Sharing out the kinetic energy in H₅⁴⁺ as a piece of the body-centred cubic lattice

Nuclei 1–5, each of charge 1, are fixed at (0,0,2), (1,1,1), (2,2,0), (3,3,1) and (4,4,2), in units of 1.2/√3. An electron in ℝ³, at distances r₁, …, r₅ from them, has H = −½Δ − 1/r₁ − … − 1/r₅ in atomic units. How well do fragments of fewer than 5 nuclei bound its ground energy E from below?

Bounds are rounded outwards (lower ones down, upper ones up). Gaps, and the percentages of them closed, come from the printed bounds.

The point group C₂v makes the sites within {1,5} and {2,4} equivalent. The distances are
site | to 1 | to 2 | to 3 | to 4 | to 5
1 | 0 | 1.2 | 2.4 | 3.02 | 3.92
2 | 1.2 | 0 | 1.2 | 1.96 | 3.02
3 | 2.4 | 1.2 | 0 | 1.2 | 2.4

If H is an average of Hamiltonians with charges on fewer sites, E is at least the average of their ground energies, since H's ground state is a trial state for each of these fragments. If each fragment's weight is shared among its images under C₂v, it's enough to match the total charges 2 on {1,5}, 2 on {2,4} and 1 on {3}. Single atoms do best with charge 5 each and the weights 2/5, 2/5 and 1/5, which gives E ≥ −12.5. For more sites, a search with linear programs picks weights, and charges in steps of 0.5. Pairs are certified in spheroidal coordinates, larger fragments by Birman–Schwinger.

With nearest-neighbour pairs:
−½Δ − 3/r₁ − 2/r₂ (sites 1.2 apart) ≥ −6.257, weight 2/3
−½Δ − 2/r₂ − 3/r₃ (sites 1.2 apart) ≥ −6.257, weight 1/3
The charges add up: (2/3)(3) = 2 on {1,5}; (2/3)(2) + (1/3)(2) = 2 on {2,4}; (1/3)(3) = 1 on {3}. So E ≥ −(2/3)(6.257) − (1/3)(6.257) ≥ −6.257.

With all pairs:
−½Δ − 2.5/r₁ − 2.5/r₃ (sites 2.4 apart) ≥ −4.242, weight 2/5
−½Δ − 2.5/r₁ − 2.5/r₄ (sites 3.02 apart) ≥ −3.976, weight 2/5
−½Δ − 2.5/r₂ − 2.5/r₄ (sites 1.96 apart) ≥ −4.565, weight 1/5
The charges add up: (2/5)(2.5) + (2/5)(2.5) = 2 on {1,5}; (2/5)(2.5) + (1/5)(5) = 2 on {2,4}; (2/5)(2.5) = 1 on {3}. So E ≥ −(2/5)(4.242) − (2/5)(3.976) − (1/5)(4.565) ≥ −4.201.

With triples:
−½Δ − 1.5/r₁ − 1.5/r₂ − 2/r₄ (sites 1.2, 3.02, 1.96 apart) ≥ −3.540, weight 8/23
−½Δ − 2/r₁ − 1.5/r₃ − 1.5/r₄ (sites 2.4, 3.02, 1.2 apart) ≥ −3.399, weight 12/23
−½Δ − 1.5/r₁ − 1.5/r₃ − 1.5/r₅ (sites 2.4, 3.92, 2.4 apart) ≥ −2.466, weight 2/23
−½Δ − 2/r₁ − 2/r₃ − 2/r₅ ≥ −3.734, weight 1/23
The charges add up: (8/23)(1.5) + (12/23)(2) + (2/23)(3) + (1/23)(4) = 2 on {1,5}; (8/23)(3.5) + (12/23)(1.5) = 2 on {2,4}; (12/23)(1.5) + (2/23)(1.5) + (1/23)(2) = 1 on {3}. So E ≥ −(8/23)(3.540) − (12/23)(3.399) − (2/23)(2.466) − (1/23)(3.734) ≥ −3.382.

With quadruples:
−½Δ − 1.5/r₁ − 1/r₂ − 1/r₃ − 1.5/r₄ (sites 1.2, 2.4, 3.02, 1.2, 1.96, 1.2 apart) ≥ −3.381, weight 8/13
−½Δ − 1/r₁ − 1/r₂ − 1/r₃ − 1.5/r₅ (sites 1.2, 2.4, 3.92, 1.2, 3.02, 2.4 apart) ≥ −2.569, weight 2/13
−½Δ − 1.5/r₁ − 1/r₂ − 1.5/r₃ − 2/r₅ ≥ −3.666, weight 2/13
−½Δ − 1/r₁ − 1/r₂ − 1/r₄ − 1/r₅ (sites 1.2, 3.02, 3.92, 1.96, 3.02, 1.2 apart) ≥ −2.214, weight 1/13
The charges add up: (8/13)(1.5) + (2/13)(2.5) + (2/13)(3.5) + (1/13)(2) = 2 on {1,5}; (8/13)(2.5) + (2/13)(1) + (2/13)(1) + (1/13)(2) = 2 on {2,4}; (8/13)(1) + (2/13)(1) + (2/13)(1.5) = 1 on {3}. So E ≥ −(8/13)(3.381) − (2/13)(2.569) − (2/13)(3.666) − (1/13)(2.214) ≥ −3.211.

All 5 nuclei together, with 13 Sturmian shells each, give −3.0938 ≤ E ≤ −3.0898 in 2.1 s. Gaps are measured from −3.0898.
fragments | site sets tried | lower | gap/(−E) | previous gap closed | added time
atoms | 3 | −12.5 | 305% | – | –
nearest-neighbour pairs | 2 | −6.257 | 103% | 66% | 0.3 s
all pairs | 6 | −4.201 | 36% | 65% | 0.3 s
triples | 6 | −3.382 | 9.5% | 74% | 15 s
quadruples | 3 | −3.211 | 3.9% | 59% | 16 s

By weight, the chosen pairs are 2.56 apart, against 2.15 over all 10 pairs. Searching again without one pair and its equivalents takes −4.201 to −4.622 for {1,3}, −4.373 for {2,4} and −4.277 for {1,4}. The pair bound lets each fragment choose its own state, with these uncertified moments:
state | ⟨−½Δ⟩ | ⟨1/r⟩ at 1,5 | ⟨1/r⟩ at 2,4 | ⟨1/r⟩ at 3
{1,3}, charges 2.5, 2.5 | 2.87 | 1.42 | – | 1.42
{1,4}, charges 2.5, 2.5 | 3.01 | 1.40 | 1.40 | –
{2,4}, charges 2.5, 2.5 | 2.75 | – | 1.46 | –
all 5 | 0.96 | 0.520 | 0.957 | 1.10
On average they pay 2.90 of kinetic energy for 7.10 of attraction, where the real state pays 0.96 for 4.0.

The nuclei repel by at least 5.594, so the −4.201 from all pairs, unlike the atoms' bound, puts this geometry above −0.5, the energy of hydrogen and 4 distant bare nuclei.